Weighted clusters for the transverse-field Ising ferromagnet on a modulated square lattice, J = (−0.5, −0.3, −1, −0.5), h = 1.2

Spins 1/2 with Pauli matrices X, Y, Z sit on an infinite square lattice with a periodic pattern of couplings. Its 2D cell has four sites (A1, A2, B1, B2), and B1(−1,0) is B1 shifted by (−1,0) cells. Each cell's eight bonds form four classes of equivalent bonds:
class 1, J₁ = −0.5: A1–A2 (making dimers)
class 2, J₂ = −0.3: A1–B1, A1–B1(−1,0), A2–B2, A2–B2(−1,0) (making chains)
class 3, J₃ = −1: A1–B2(0,1), A2–B1(−1,−1) (making dimers)
class 4, J₄ = −0.5: B1–B2 (making dimers)
At these couplings classes 1 and 4 are also equivalent to each other, but only symmetries that keep each class are used.
H = Σ J ZᵢZⱼ − h Σ Xᵢ counts each bond once, with h = 1.2. Bound the ground-state energy per site, e.

Bounds are rounded outwards (lower ones down, upper ones up). Unless stated otherwise, gaps and percentages come from the printed numbers.

Let z₁, z₂, z₃, z₄ be the means of ⟨ZZ⟩ over each class and x(A), x(B) those of ⟨X⟩ over each letter's sites. Then e = −0.125 z₁ − 0.3 z₂ − 0.5 z₃ − 0.125 z₄ − 0.6 x(A) − 0.6 x(B). A site's X term anticommutes with its half of its bonds, of norm 1.05 at an A site and 1.05 at a B site. Their squares add, so e ≥ −(1/2)√(1.2² + 1.05²) − (1/2)√(1.2² + 1.05²) ≥ −1.5946.

Any state bounds e from above. These repeat a unit along the given cell vectors, perhaps with commuting or disjoint gates on top, so that interval arithmetic can evaluate them on the infinite lattice.
optimized unit | repeated by | e ≤
four unentangled spins | (1,0) (0,1) | −1.3928
four spins with 8 commuting gates exp(−iθSᶻSᶻ), one a bond, in local axes | (1,0) (0,1) | −1.4077
one 16-site cluster | (2,4) (1,0) | −1.4070
one 16-site cluster joined by four 4-site gates | (2,0) (0,2) | −1.4090

For Anderson's cluster bound, spread one cell's total couplings, −0.5 for z₁, −1.2 for z₂, −2 for z₃, −0.5 for z₄, −2.4 for x(A) and −2.4 for x(B), over the matching terms in a cluster, to make an operator W. Averaged over its symmetry copies, ⟨W⟩ = 4e in the ground state, so e ≥ λ/4 for its lowest eigenvalue λ. The weights can be tuned, and other terms added with weights that cancel over equivalent places, since neither changes that average. These are four of 34 clusters tried with tuned weights, each the best trade-off of bound and simplicity in its size range, except III, picked as a weaker contrast:
I, a class-2 bond with five of its six neighbours: A1, B1, A2, B2, A2(1,1), B2(0,1), A1(1,0)
II, a square with four of its eight neighbours: A1, B1, A2(1,1), B2(0,1), A2, A1(1,1), B2, B1(0,1)
III, a class-1 bond with its six neighbours: A1, A2, B2(0,1), B1(−1,−1), B1, B2, B1(−1,0), B2(−1,0)
IV, B1 with its four neighbours and six further sites: B1, A2(1,1), B2, A1(0,−1), A1(1,1), A1, A1(1,0), A2, A2(1,0), B2(0,1), B2(1,1)

The table has certified lower bounds on e, with the number of free weights in brackets. The gap is from a row's best bound to the best trial state's energy, relative to that energy's magnitude, 1.4090.
cluster | sites | bonds by class | equal weights | tuned weights | added pair terms | added three-site terms | gap | seconds
I | 7 | 1+4+2+1 | −1.4880 | −1.4347 (9) | −1.4307 (26) | −1.4304 (88) | 1.5% | 2
II | 8 | 2+4+2+2 | −1.4974 | −1.4296 (3) | −1.4290 (8) | −1.4290 (22) | 1.4% | 0.3
III | 8 | 1+4+2+2 | −1.4475 | −1.4408 (1) | none free | none free | 2.3% | 0.3
IV | 11 | 3+6+4+1 | −1.4609 | −1.4196 (11) | −1.4167 (45) | not run | 0.55% | 5
On IV, tuned weights close 80% of the gap from −1.4609 and added pair terms 5.6%. The 7 sites of I beat the 8 of III by 0.0104.

Number the sites of IV from 1 to 11. Each row's terms share its weight evenly.
for | terms | equal weight | mean in a ground state of that W | tuned weight
z₁ | 2–5 | −1/6 | 0.349 | −0.31
z₁ | 6–8, 7–9 | −1/3 | 0.502 | −0.19
z₂ | 1–6, 1–7 | −0.4 | 0.636 | −0.69
z₂ | 2–10, 2–11 | −0.4 | 0.542 | −0.45
z₂ | 3–8, 3–9 | −0.4 | 0.503 | −0.06
z₃ | 1–2 | −0.5 | 0.745 | −1.2
z₃ | 3–4 | −0.5 | 0.642 | −0.24
z₃ | 6–10, 7–11 | −1 | 0.609 | −0.56
z₄ | 1–3 | −0.5 | 0.690 | −0.5
x(A) | 2 | −12/35 | 0.530 | −1.18
x(A) | 4 | −12/35 | 0.716 | −0.12
x(A) | 5 | −12/35 | 0.931 | −0.15
x(A) | 6, 7 | −24/35 | 0.622 | −0.84
x(A) | 8, 9 | −24/35 | 0.803 | −0.11
x(B) | 1 | −0.6 | 0.536 | −1.4
x(B) | 3 | −0.6 | 0.582 | −0.46
x(B) | 10, 11 | −1.2 | 0.754 | −0.54
Equal weights let x(A) be 0.530 on site 2 but 0.931 on the equivalent site 5. Tuning gives these two terms the weights −1.2 and −0.15, and both means become 0.680 in a mixture of the tuned W's lowest states. With these rounded weights, interval Cholesky factorization proves W ≥ −5.6781, so e ≥ −1.4196.

That optimum still tells apart operators that the lattice makes equivalent. Added terms equalize the sets (a), (b) and (c) in turn, each the best of up to four tried, using four of the 34 further free weights.
set | added terms | mean just before its turn | weight
(a) | Z₆Z₇ | 0.505 | −0.05
(a) | Z₈Z₉ | 0.571 | 0.05
(b) | Z₂Z₆, Z₂Z₇ | 0.517 | −0.1
(b) | Z₄Z₈, Z₄Z₉ | 0.559 | 0.1
(c) | Z₁Z₈, Z₁Z₉ | 0.514 | −0.08
(c) | Z₃Z₆, Z₃Z₇ | 0.518 | −0.04
(c) | Z₅Z₁₀, Z₅Z₁₁ | 0.546 | 0.12
The 17 earlier weights are now −0.37, −0.13, −0.58, −0.53, −0.09, −1.23, −0.23, −0.54, −0.5, −1.35, −0.04, −0.11, −0.89, −0.01, −1.4, −0.5, −0.5. With this rounding, W ≥ −5.6725, so e ≥ −1.4182, a gain of 0.0014. With unrounded weights, the three steps bring 30%, 40% and 30% of the gain. The table's −1.4167 comes from a separate certificate, with all 45 free weights tuned to seven decimals.

The best lower bound is the table's entry for IV with added pair terms, whose certificate isn't printed. So −1.4167 ≤ e ≤ −1.4090, which is 0.0162 to 0.0239 below the unentangled state's −1.3928. Quantum Monte Carlo on 896 sites at temperature 1/10 gives an uncertified −1.4094 ± 0.0003.
uncertified mean | optimum of cluster IV | best trial state | difference × coefficient in e
z₁ | 0.5601 | 0.6082 | −0.0060
z₂ | 0.5456 | 0.5944 | −0.0146
z₃ | 0.6182 | 0.6519 | −0.0169
z₄ | 0.5658 | 0.6082 | −0.0053
x(A) | 0.6733 | 0.6273 | 0.0276
x(B) | 0.6652 | 0.6273 | 0.0227
The last column adds up to 0.0075, which differs from cluster IV's gap of 0.0077 owing to rounding.

Retuning cluster IV, without added terms, at other values of h gives these bounds, beside some of its uncertified means:
h | e ≥ | x(A) | x(B)
0.45 | −1.0986 | 0.22 | 0.22
0.7 | −1.1690 | 0.35 | 0.35
0.95 | −1.2736 | 0.50 | 0.49
1.45 | −1.6089 | 0.83 | 0.82
1.7 | −1.8253 | 0.90 | 0.89
2.2 | −2.2899 | 0.95 | 0.95
Used as a trial state at another h, the original ground state has energy e + (−0.5 x(A) − 0.5 x(B))(h − 1.2), which can't be below that row's bound. Since e ≤ −1.4090, h = 1.45 gives 0.5 x(A) + 0.5 x(B) ≤ (−1.6089 + 1.4090)/(−0.25) ≤ 0.800 and h = 0.95 gives 0.5 x(A) + 0.5 x(B) ≥ (−1.2736 + 1.4090)/0.25 ≥ 0.541.